Density-matrix conditions for a C₁₀H₁₀ dianion with one pentagon in the Hubbard model

The neutral parent is C₁₀H₁₀, with the SMILES [CH2]C(=C)C=C1C=CC([CH2])=C1. Its 10 carbons, numbered in that order, have one π orbital each, and the 10 bonds are 1–2–3, 4–5–6–7–8–9, 2–4, 5–10 and 8–10. The Hamiltonian is H = −t Σ hᵢⱼ + U Σ nᵢ↑nᵢ↓, where hᵢⱼ = Σσ (c†ᵢσ cⱼσ + h.c.) hops along a bond. Here t = 1 and U = 1.5, so energies are in units of t.

We bound E₀, the lowest energy of this finite lattice model with 12 π electrons and any spin, by minimizing ⟨H⟩ under conditions that every two-electron density matrix obeys. The dual solutions are verified in interval arithmetic.

Bounds are rounded outwards (lower ones down, upper ones up). Gaps, gains and their percentages come from the printed numbers.

The Hückel levels are −2.250, −1.764, −1.112, −0.694, 0 (twice), 0.396, 1.519, 1.843 and 2.061, so 12 free electrons close a shell below a gap of 0.396. The best determinant found, which breaks spin symmetry with |n↑ − n↓| up to 0.58, gives E₀ ≤ −6.1635 and a Lanczos vector of spin 0 over 44,100 determinants gives E₀ ≤ −6.5116, a correlation energy of 0.3481.

Averaged over spin rotations and the symmetry (1↔3), the one- and two-electron density matrices have 1883 distinct entries, which fix ⟨H⟩ and are tied by ⟨Σnᵢ⟩ = 12 and ⟨c†c(Σnᵢ − 12)⟩ = 0. Condition D asks for ⟨A†A⟩ ≥ 0 for every combination A of products cc, which gives blocks of 55 singlet and 45 triplet pairs. Alone, it lets all 66 electron pairs take the ground state of two electrons with the one-body terms divided by 11. That energy is at least −0.3742 for a singlet and −0.3649 for a triplet, so E₀ ≥ 66×(−0.3742) = −24.6972. This puts 10.10 electrons in one orbital.

Q does the same for c†c†, and G for c†c less a constant, with 100 charge and 100 spin operators. T1 and T2 ask for ⟨A†A + AA†⟩ ≥ 0 with A made of ccc or of c†cc, in which three-electron terms cancel. Here their terms lie on at most two atoms or on one of the 13 connected triples. Symmetry splits the blocks further.

conditions | largest block | seconds | E₀ ≥ | gap/correlation energy
DQ | 46 | 4.8 | −7.259 | 215%
DG | 82 | 10 | −6.807 | 85%
DQG | 82 | 11 | −6.6141 | 29%
DQG + T1 | 96 | 15 | −6.5978 | 25%
DQG + T2 terms within a bond | 82 | 12 | −6.6141 | 29%
DQG + T2 terms on any two atoms | 228 | 18 | −6.5988 | 25%
DQG + T1 + T2 | 297 | 35 | −6.5663 | 16%

The optima found violate the missing conditions by these lowest eigenvalues, for A with a unit vector of coefficients over distinct products of spin orbitals.

optimum | Q (singlet, triplet) | G (charge, spin) | T1 (spin ½, 3/2) | T2 (spin ½, 3/2)
D | −4.7, −4.7 | −17, −50 | −3.7, −2.8 | −26, −24
DQ | imposed | −0.15, −0.18 | −0.049, −0.021 | −0.20, −0.17
DG | −0.16, −0.022 | imposed | −0.10, ≥ 0 | −0.12, −0.013
DQG | imposed | imposed | −0.0075, −0.0016 | −0.0087, −0.0057
DQG + T1 | imposed | imposed | imposed | −0.0081, −0.0051

A most violated T2 operator at the DQG optimum has 9%, 66% and 25% of its weight on one, two and three atoms. Of the 0.0478 that T1 and T2 gain together, T1 alone brings 34% and T2 within bonds 0%. Taking one block out of DQG lowers its unrounded bound by 0.180 for G's spin block, 0.142 for Q's singlets, 0.029 for G's charge block, 0.023 for D's singlets and 0.008 for Q's triplets, and by under 0.001 for D's triplets. Some of the uncertified optimal moments compare with the symmetry-averaged trial state's as follows.

moment | DQ | DQG | all five | trial state
⟨n₁⟩ | 1.378 | 1.384 | 1.412 | 1.448
⟨n₂⟩ | 1.115 | 1.106 | 1.109 | 1.109
⟨n₄⟩ | 1.179 | 1.178 | 1.159 | 1.141
⟨n₅⟩ | 1.115 | 1.114 | 1.113 | 1.105
⟨n₆⟩ | 1.114 | 1.118 | 1.105 | 1.084
⟨n₁↑n₁↓⟩ | 0.383 | 0.413 | 0.444 | 0.480
⟨n₂↑n₂↓⟩ | 0.192 | 0.261 | 0.271 | 0.275
⟨n₄↑n₄↓⟩ | 0.223 | 0.262 | 0.255 | 0.256
⟨n₅↑n₅↓⟩ | 0.190 | 0.260 | 0.268 | 0.270
⟨n₆↑n₆↓⟩ | 0.187 | 0.248 | 0.245 | 0.239
⟨h₁₂⟩ | 1.185 | 1.187 | 1.194 | 1.212
⟨h₂₄⟩ | 0.870 | 0.902 | 0.898 | 0.869
⟨h₄₅⟩ | 1.107 | 1.089 | 1.113 | 1.145
⟨h₅₆⟩ | 0.884 | 0.939 | 0.924 | 0.892
⟨h₅,₁₀⟩ | 1.110 | 1.126 | 1.135 | 1.140
⟨S₁·S₂⟩ | −0.322 | −0.181 | −0.171 | −0.168
⟨S₂·S₄⟩ | −0.185 | −0.109 | −0.105 | −0.092
⟨S₄·S₅⟩ | −0.297 | −0.163 | −0.165 | −0.168
⟨S₅·S₆⟩ | −0.197 | −0.119 | −0.108 | −0.095
natural occupation 5 | 1.895 | 1.808 | 1.854 | 1.951
natural occupation 6 | 1.821 | 1.783 | 1.812 | 1.840
natural occupation 7 | 0.324 | 0.416 | 0.331 | 0.191
natural occupation 8 | 0.042 | 0.049 | 0.045 | 0.044

As U varies, the first three rungs give these lower bounds.

U | best determinant | trial spin | E₀ ≤ | DQ | DG | DQG | last gap/correlation energy
−4 | −28.308 | 0 | −29.422 | −121.125 | −29.924 | −29.799 | 34%
1 | −7.948 | 0 | −8.128 | −8.553 | −8.244 | −8.168 | 22%
2 | −4.477 | 0 | −4.976 | −6.054 | −5.489 | −5.177 | 40%
4 | 1.722 | 1 | 0.514 | −1.610 | −1.014 | −0.055 | 47%
8 | 11.491 | 1 | 9.910 | 6.725 | 5.908 | 8.886 | 65%
16 | 27.979 | 1 | 26.875 | 22.940 | 17.117 | 25.443 | 130%